Two-photon Rabi model with a Kerr term: which of two sectors lies lower

A doublet (σz = ±1, σ₊ = σ₋† = |↑⟩⟨↓|) couples to an untruncated oscillator a. In units of a's quantum,
H = a†a + 0.5σz + 0.05a†²a² + 0.3(a² + a†²)(σ₊ + σ₋).
E₁ is the lowest energy among the states that H connects to |0,↑⟩ (no quanta), and E₂ the same for |1,↓⟩. Enclose E₂ − E₁.

Bounds are rounded outwards (lower ones down, upper ones up), and pivots are rounded down. Gaps come from the printed numbers.

First sector. a²σ₋ annihilates |0,↑⟩, and a†²σ₋ and a†²σ₊ alternately generate |0,↑⟩, |2,↓⟩, |4,↑⟩, |6,↓⟩, |8,↑⟩, …. In this chain d(n) = ⟨n|H|n⟩ and β(n) = ⟨n−1|H|n⟩², counting sites from 0.
|4j,↑⟩: d(2j) = 4j + 0.5 + 0.05(4j)(4j−1) = 0.8j² + 3.8j + 0.5, β(2j) = 0.09(4j)(4j−1).
|4j+2,↓⟩: d(2j+1) = (4j+2) − 0.5 + 0.05(4j+2)(4j+1) = 0.8j² + 4.6j + 1.6, β(2j+1) = 0.09(4j+2)(4j+1).
Thus d = 0.5, 1.6, 5.1, 7, 11.3, 14, 19.1, 22.6, … and β = 0, 0.18, 1.08, 2.7, 5.04, 8.1, 11.88, 16.38, ….

Second sector. a²σ₊ annihilates |1,↓⟩, and a†²σ₊ and a†²σ₋ alternately generate |1,↓⟩, |3,↑⟩, |5,↓⟩, |7,↑⟩, |9,↓⟩, ….
|4j+1,↓⟩: d(2j) = (4j+1) − 0.5 + 0.05(4j+1)(4j) = 0.8j² + 4.2j + 0.5, β(2j) = 0.09(4j+1)(4j).
|4j+3,↑⟩: d(2j+1) = (4j+3) + 0.5 + 0.05(4j+3)(4j+2) = 0.8j² + 5j + 3.8, β(2j+1) = 0.09(4j+3)(4j+2).
Thus d = 0.5, 3.8, 5.5, 9.6, 12.1, 17, 20.3, 26, … and β = 0, 0.54, 1.8, 3.78, 6.48, 9.9, 14.04, 18.9, ….

In the first sector, ψ = (500, −207, 49, −13, 3, −1) has Σψ² = 295429 and Σdψ² = 125000 + 68558.4 + 12245.1 + 1183 + 101.7 + 14 = 207102.2, and the links subtract 2(103500√0.18 + 10143√1.08 + 637√2.7 + 39√5.04 + 3√8.1) ≥ 111190, so ⟨H⟩ ≤ (207102.2 − 111190)/295429 ≤ 0.32466. For any weight q > 0, a link can lower the energy by at most qψ(n)² + (β/q)ψ(n−1)², by a completed square. So H ≥ diag R, with R(n) = d(n) − q(n) − β(n+1)/q(n+1) and q(0) = 0. In the second sector, q(2j) = 0.9(4j+1) and q(2j+1) = 0.9(4j+3) give, for n ≥ 1,
R(2j) = 0.8j² + 4.2j + 0.5 − 0.9(4j+1) − 0.1(4j+2) = 0.8j² + 0.2j − 0.6,
R(2j+1) = 0.8j² + 5j + 3.8 − 0.9(4j+3) − 0.1(4j+4) = 0.8j² + j + 0.7.
Beyond site 4, R(n) ≥ R(5) = 5.9 ≥ x = 0.32549, so there the pivots of H − x, eliminated inwards by p(n) = d(n) − x − β(n+1)/p(n+1), are at least q(n). From q(5) = 9.9, rounding down:
p(4): 11.77451 − 9.9/9.9 → 10.77451
p(3): 9.27451 − 6.48/10.77451 → 8.67309
p(2): 5.17451 − 3.78/8.67309 → 4.73867
p(1): 3.47451 − 1.8/4.73867 → 3.09465
p(0): 0.17451 − 0.54/3.09465 → 0.00001
All are positive, so E₂ ≥ 0.32549 > 0.32466 ≥ E₁.

Conversely, for E₂, ψ = (1000, −237, 67, −15, 3) has Σψ² = 1060892 and Σdψ² = 500000 + 213442.2 + 24689.5 + 2160 + 108.9 = 740400.6, and the links subtract 2(237000√0.54 + 15879√1.8 + 1005√3.78 + 45√6.48) ≥ 395062, so ⟨H⟩ ≤ (740400.6 − 395062)/1060892 ≤ 0.32552. For E₁, q(2j) = 4j and q(2j+1) = 4j+2 give
R(2j) = 0.8j² + 3.8j + 0.5 − 4j − 0.09(4j+1) = 0.8j² − 0.56j + 0.41,
R(2j+1) = 0.8j² + 4.6j + 1.6 − (4j+2) − 0.09(4j+3) = 0.8j² + 0.24j − 0.67.
Beyond site 5, R(n) ≥ R(6) = 5.93 ≥ x = 0.32463, and from q(6) = 12:
p(5): 13.67537 − 11.88/12 → 12.68537
p(4): 10.97537 − 8.1/12.68537 → 10.33683
p(3): 6.67537 − 5.04/10.33683 → 6.18779
p(2): 4.77537 − 2.7/6.18779 → 4.33902
p(1): 1.27537 − 1.08/4.33902 → 1.02646
p(0): 0.17537 − 0.18/1.02646 → 0.00001
Hence 0.00083 ≤ E₂ − E₁ ≤ 0.32552 − 0.32463 = 0.00089.

With more digits, and the two gaps' sum relative to the splitting of about 8.69e-4:
last site kept | E₁ | E₂ | both gaps/splitting | decided | time
1 | [0.321, 0.356] | [0.324, 0.344] | 63 | no | 7 ms
2 | [0.3245, 0.3279] | [0.3247, 0.3272] | 6.8 | no | 7 ms
3 | [0.32455, 0.32491] | [0.32546, 0.32563] | 0.61 | yes | 10 ms
4 | [0.324634, 0.324656] | [0.325504, 0.325516] | 0.039 | yes | 7 ms
6 | [0.324639819, 0.324639875] | [0.325509167, 0.325509191] | 9.2e-5 | yes | 8 ms
So 0.000869292 ≤ E₂ − E₁ ≤ 0.000869372 from the last row, against 0 without the coupling. Comparing only the upper bounds gives the wrong order when the chains are cut after site 1 or 2. The last row's upper states have ⟨a†a⟩ ≈ 0.326 and ⟨σz⟩ ≈ 0.710, against ⟨a†a⟩ ≈ 1.12 and ⟨σz⟩ ≈ −0.893 (uncertified).

With the couplings scaled by λ:
λ | E₂ − E₁
0.25 | [0.00000331, 0.00000332]
0.5 | [0.0000533, 0.0000534]
0.75 | [0.000272, 0.000273]
1 | [0.000869, 0.000870]
1.25 | [0.00214, 0.00215]
1.5 | [0.00442, 0.00443]
2 | [0.0121, 0.0122]